16 strictly correlated electrons in a Gaussian dot with a dome-shaped core

In the continuous plane, 16 electrons have a density ρ that is the sum of a part ∝ (1 − r²/4) for r < 2, holding 2, and a part ∝ exp(−r²/25), holding 14. Pairs at distance d repel with w = 1/d. V is the least mean repulsion of any plan, a joint distribution of the 16 positions with density ρ.

Bounds on V and on integrals are rounded outwards (lower ones down, upper ones up), and percentages come from the printed numbers unless stated otherwise. The tangent's constant term is rounded down.

For a closed-form bound, project each position stereographically to a unit vector X in three dimensions, with r = 2.7 on the equator. Then 1/d = cc′/|X − X′| for c² = 5.4/(7.29 + r²). By its tangent in |X − X′|² near 1.45², 1/|X − X′| is at least 0.7064 + 0.328 X·X′. The pair sums are squares of Σc and ΣcX less self-terms, and a mean square is at least the squared mean. With ∫ρc ≥ 8.460, ∫ρc² ≤ 5.019 and |∫ρcX| ≥ 0.31, this gives V ≥ ½[0.7064(8.460² − 5.019) + 0.328(0.31² − 5.019)] ≥ 22.6.

Upper bounds. The mean number N(r) within r is 1, 2, … at r = 0.826, 1.21, 1.56, 1.96, 2.46, 2.90, 3.32, 3.74, 4.16, 4.60, 5.07, 5.60, 6.21, 6.97, 8.12. Cut ρ into 1600 thin annuli of equal weight, deal them into 100 equally likely configurations, optimize each one's angles and rotate it at random. Placing electrons at N(r) = t, 1 + t, 2 + t, … for 0 < t < 1 gives V ≤ 25.7414, the zigzag t, 2 − t, 2 + t, 4 − t, 4 + t, … gives 25.6895, and annealing the deal gives 25.6589 (6 s).

Lower bounds. Suppose w ≥ g = u(r) + u(r′) + Σ_{l≤L} K_l(r, r′) cos lθ at all radii and mutual angles θ, where each kernel K_l is positive semidefinite. Summed over all pairs and self-pairs, its term is a sum of squared multipole moments, which average at least those of ρ (zero for l > 0). So V ≥ 15∫ρu + ½∬ρρK₀ − ½Σ∫ρK_l(r, r). A semidefinite program finds g in 20 radial splines, and interval arithmetic checks it everywhere, lowering it slightly where needed. Gaps to the best plan are relative to its repulsion:
L | unknowns | V ≥ | gap | time | g at r = r′ = 3.7
0 | 210 | 18.6944 | 27% | 4 s | 0.135
1 | 420 | 23.3431 | 9.0% | 7 s | 0.190 + 0.082 cos θ
2 | 630 | 24.8487 | 3.2% | 7 s | 0.222 + 0.125 cos θ + 0.038 cos 2θ
3 | 840 | 25.3863 | 1.1% | 9 s | 0.242 + 0.153 cos θ + 0.060 cos 2θ + 0.018 cos 3θ
4 | 1050 | 25.5695 | 0.35% | 8 s | 0.255 + 0.174 cos θ + 0.076 cos 2θ + 0.030 cos 3θ + 0.009 cos 4θ
6 | 1470 | 25.6330 | 0.10% | 10 s | 0.265 + 0.191 cos θ + 0.089 cos 2θ + 0.041 cos 3θ + 0.017 cos 4θ + 0.005 cos 5θ + 0.001 cos 6θ
8 | 1890 | 25.6340 | 0.097% | 15 s | 0.265 + 0.191 cos θ + 0.090 cos 2θ + 0.041 cos 3θ + 0.017 cos 4θ + 0.006 cos 5θ + 0.001 cos 6θ
Terms of g under 0.0005 in size are left out.

So 25.6340 ≤ V ≤ 25.6589. What follows is uncertified. In the best plan, multipole fluctuations account for 3% of the unrounded gap (l = 0), 4% (l = 1), 8% (l = 2), 6% (l = 3), 7% (l = 4) and 3% (l = 6). The rest is any other l, w − g on the plan's pairs, and discretization.

The bound's derivative approximates the Kantorovich potential v = δV/δρ; a trap −v would balance the repulsion. The last three columns are averages over the best plan, for an electron at r and for the count within r:
r | N(r) | ρ | v − v(10) | r² × outward force | distance to nearest neighbour | count's variance
0.36 | 0.20 | 0.49 | 3.97 | 0.04 | 1.5 | 0.2
0.63 | 0.60 | 0.46 | 3.86 | 0.21 | 1.6 | 0.2
1.3 | 2.25 | 0.35 | 3.44 | 1.21 | 1.6 | 0.5
1.9 | 3.86 | 0.19 | 3.00 | 2.52 | 1.8 | 0.3
2.7 | 5.54 | 0.13 | 2.47 | 4.43 | 2.2 | 0.4
3.4 | 7.18 | 0.11 | 2.07 | 6.24 | 2.4 | 0.9
4.1 | 8.85 | 0.091 | 1.72 | 8.19 | 2.8 | 0.1
4.8 | 10.43 | 0.071 | 1.40 | 10.06 | 3.2 | 0.5
5.7 | 12.18 | 0.049 | 1.04 | 11.91 | 3.7 | 0.1
6.8 | 13.80 | 0.028 | 0.677 | 13.35 | 4.1 | 0.3
8.9 | 15.41 | 0.0075 | 0.185 | 14.71 | 5.7 | 0.4
10 | 15.74 | 0.0033 | 0 | 15.04 | 6.2 | 0.2

How closely the rounded series for g follow w at r = r′ = 3.7 (rounded and not yet lowered, they can slightly exceed it):
θ | w | L = 1 | L = 2 | L = 4 | L = 8
15° | 1.035 | 0.269 | 0.376 | 0.515 | 0.566
30° | 0.522 | 0.261 | 0.349 | 0.439 | 0.461
45° | 0.353 | 0.248 | 0.310 | 0.348 | 0.350
60° | 0.270 | 0.231 | 0.266 | 0.270 | 0.270
75° | 0.222 | 0.211 | 0.221 | 0.218 | 0.222
90° | 0.191 | 0.190 | 0.184 | 0.188 | 0.191
105° | 0.170 | 0.169 | 0.157 | 0.170 | 0.169
120° | 0.156 | 0.149 | 0.141 | 0.156 | 0.155
150° | 0.140 | 0.119 | 0.133 | 0.138 | 0.140
180° | 0.135 | 0.108 | 0.135 | 0.136 | 0.135

Each program's dual is a relaxed pair distribution. In any plan 16 + 2⟨Σ_{i<j} cos lθ⟩ is a mean square, but these distributions need to keep it nonnegative only for l ≤ L:
l | L = 1 | L = 2 | L = 4 | L = 8 | plan
1 | 0.1 | 0.2 | 0.1 | 0.2 | 0.1
2 | −215 | 0.7 | 0.7 | 0.6 | 0.8
3 | 59 | −197 | 2.9 | 4 | 3
4 | 227 | 74 | 4 | 2.0 | 1.2
5 | −50 | 30 | −115 | 13 | 16
6 | −168 | 188 | 89 | 8 | 4